A particle in a polyomino of 19 squares

· A B · · ·
· C D E · ·
· F G H I ·
· J K L M N
O P Q R S ·

A to S are unit squares. Bound the lowest eigenvalue λ of the continuum −∇² in the lettered region, with ψ = 0 on its walls. Where is the coarse lower bound's slack?

Bounds are rounded outwards (lower ones down, upper ones up). Gaps come from the printed bounds.

Enlarging the region lowers λ, so the enclosing 6×5 box gives λ ≥ π²(1/36 + 1/25) ≥ 0.6689. Rounding it into a disc of the same area 19 also lowers it (Faber–Krahn), so λ ≥ 2.4048²π/19 ≥ 0.9562. Along a wall-to-wall chord of length ℓ, the kinetic energy is at least π²/ℓ² per unit probability. Summed over the axis-parallel chords through a point, 1/ℓ² is 1/25 + 1/25 = 2/25 in J, K, P and Q; 1/25 + 1/16 = 41/400 in F, G, L and R; 1/16 + 1/16 = 1/8 in H; 1/25 + 1/9 = 34/225 in C, D, M and S; 1/16 + 1/9 = 25/144 in E and I; 1/25 + 1/4 = 29/100 in A and B; and no less in N and O. So λ ≥ 2π²/25 ≥ 0.7895.

The inscribed 3×4 rectangle CDEFGHJKLPQR gives λ ≤ 25π²/144 ≤ 1.714. A better trial state mixes the normalized ground states of three rectangles, each extended by zero: u₁ on CDEFGHJKLPQR (3×4, level 1.714), u₂ on FGHIJKLMPQRS (4×3, level 1.714) and u₃ on ABCDFGJKPQ (2×5, level 2.863). Where they overlap, (∫uᵢuⱼ, ∫∇uᵢ·∇uⱼ) is (0.794, 0.980) for u₁u₂; (0.753, 1.13) for u₁u₃; (0.439, 0.445) for u₂u₃. These are rounded to the safe side, and ψ = 9u₁ + 10u₂ + 2u₃ has ∫ψ² ≥ 372.588 and ∫|∇ψ|² ≤ 556.566, so λ ≤ 1.494.

Hersch's method gives each shared edge its own number p, and adds p∫ψ² over that edge to the energy on one side and −p∫ψ² on the other, which changes nothing in total. Each square then separates into intervals with these Robin coefficients at their ends (∞ at walls), and λ is at least the lowest square's level. The table gives each interval's two coefficients and its ground state, with rounded constants and coordinates measured within the square, and adds up the exact levels, each rounded down.

square | x ends: ground state | y ends: ground state | level ≥
A | (∞, −0.57): sin(1.09x) | (−0.98, ∞): sin(0.244(1−y)) | 1.184 + 0.059 = 1.243
B | (0.57, ∞): sin(1.87(1−x)) | (−1.66, ∞): sinh(1.50(1−y)) | 3.486 − 2.261 = 1.225
C | (∞, −0.6): sin(1.05x) | (−0.42, 0.98): sin(0.353(1−y) + 0.35) | 1.108 + 0.124 = 1.232
D | (0.6, 0.54): cos(1.02x − 0.53) | (−0.53, 1.66): sin(0.426(1−y) + 0.25) | 1.038 + 0.181 = 1.219
E | (−0.54, ∞): sin(1.12(1−x)) | (−1.01, ∞): sinh(0.173(1−y)) | 1.259 − 0.031 = 1.228
F | (∞, −0.72): sin(0.891x) | (0.05, 0.42): cos(0.650y − 0.077) | 0.794 + 0.422 = 1.216
G | (0.72, 0.16): cos(0.872x − 0.69) | (0.01, 0.53): cos(0.678y − 0.015) | 0.760 + 0.459 = 1.219
H | (−0.16, 1.15): cos(0.774x + 0.20) | (−0.09, 1.01): cos(0.792y + 0.11) | 0.599 + 0.627 = 1.226
I | (−1.15, ∞): sinh(0.681(1−x)) | (−0.36, ∞): sin(1.30(1−y)) | −0.464 + 1.692 = 1.228
J | (∞, −0.72): sin(0.891x) | (0.59, −0.05): cos(0.656y − 0.73) | 0.794 + 0.430 = 1.224
K | (0.72, 0.04): cos(0.790x − 0.74) | (0.77, −0.01): cos(0.771y − 0.78) | 0.623 + 0.595 = 1.218
L | (−0.04, 0.7): cos(0.717x + 0.056) | (0.75, 0.09): cos(0.837y − 0.73) | 0.514 + 0.701 = 1.215
M | (−0.7, 2.95): sin(0.325(1−x) + 0.11) | (0.94, 0.36): cos(1.06y − 0.73) | 0.105 + 1.115 = 1.220
N | (−2.95, ∞): sinh(2.93(1−x)) | (∞, ∞): sin(πy) | −8.605 + 9.869 = 1.264
O | (∞, −2.95): sinh(2.93x) | (∞, ∞): sin(πy) | −8.605 + 9.869 = 1.264
P | (2.95, −0.71): sin(0.288x + 0.097) | (∞, −0.59): sin(1.06y) | 0.083 + 1.133 = 1.216
Q | (0.71, 0): cos(0.755(1−x)) | (∞, −0.77): sin(0.812y) | 0.569 + 0.659 = 1.228
R | (0, 0.62): cos(0.715x) | (∞, −0.75): sin(0.845y) | 0.510 + 0.713 = 1.223
S | (−0.62, ∞): sin(1.03(1−x)) | (∞, −0.94): sin(0.422y) | 1.057 + 0.177 = 1.234

Hence λ ≥ 1.215, set by L. Subdividing tightens this. Each row below uses the optimal p on its grid for the lower bound, and Rayleigh–Ritz with piecewise biquadratic functions for the upper one. Graded parts grow as 1:3:5:… from both ends.

parts per side | numbers p | functions | lower | upper | gap/upper | time
1 | 27 | 55 | 1.221 | 1.286 | 5.1% | 10 ms
2 equal | 130 | 261 | 1.247 | 1.280 | 2.6% | 20 ms
4 equal | 564 | 1129 | 1.261 | 1.277 | 1.3% | 70 ms
8 equal | 2344 | 4689 | 1.2693 | 1.2758 | 0.51% | 0.2 s
8 graded | 2344 | 4689 | 1.2718 | 1.2753 | 0.27% | 0.2 s
16 graded | 9552 | 19105 | 1.27416 | 1.27515 | 0.078% | 1.5 s

The certificate's 1.215 closes 81% of the gap between Faber–Krahn's 0.9562 and the upper bound 1.27515.

With undivided squares, the best p makes all 19 levels equal, and their Lagrange multipliers act as probabilities. On the best trial state the 19 inequalities have a total slack of 1.27515 − 1.221 ≈ 0.054. The shares, uncertified, are:

square | multiplier | trial probability | slack
G | 17.6% | 18.1% | 2.5%
K | 16.6% | 18.0% | 0.4%
L | 15.8% | 16.2% | 1.6%
H | 13.5% | 12.5% | 38.1%
D | 6.7% | 5.8% | 18.7%
F | 4.4% | 4.7% | 0.2%
J | 4.0% | 4.4% | 0.5%
Q | 3.7% | 4.1% | <0.1%
R | 3.8% | 3.9% | 0.3%
M | 4.5% | 3.9% | 12.2%
C | 2.1% | 2.0% | 0.6%
E | 2.3% | 2.0% | 8.4%
I | 2.0% | 1.7% | 6.7%
P | 1.1% | 1.1% | 4.6%
S | 1.0% | 0.9% | 0.9%
B | 0.5% | 0.4% | 2.4%
A | 0.3% | 0.2% | 0.2%
N | 0.1% | 0.1% | 1.1%
O | <0.1% | <0.1% | 0.6%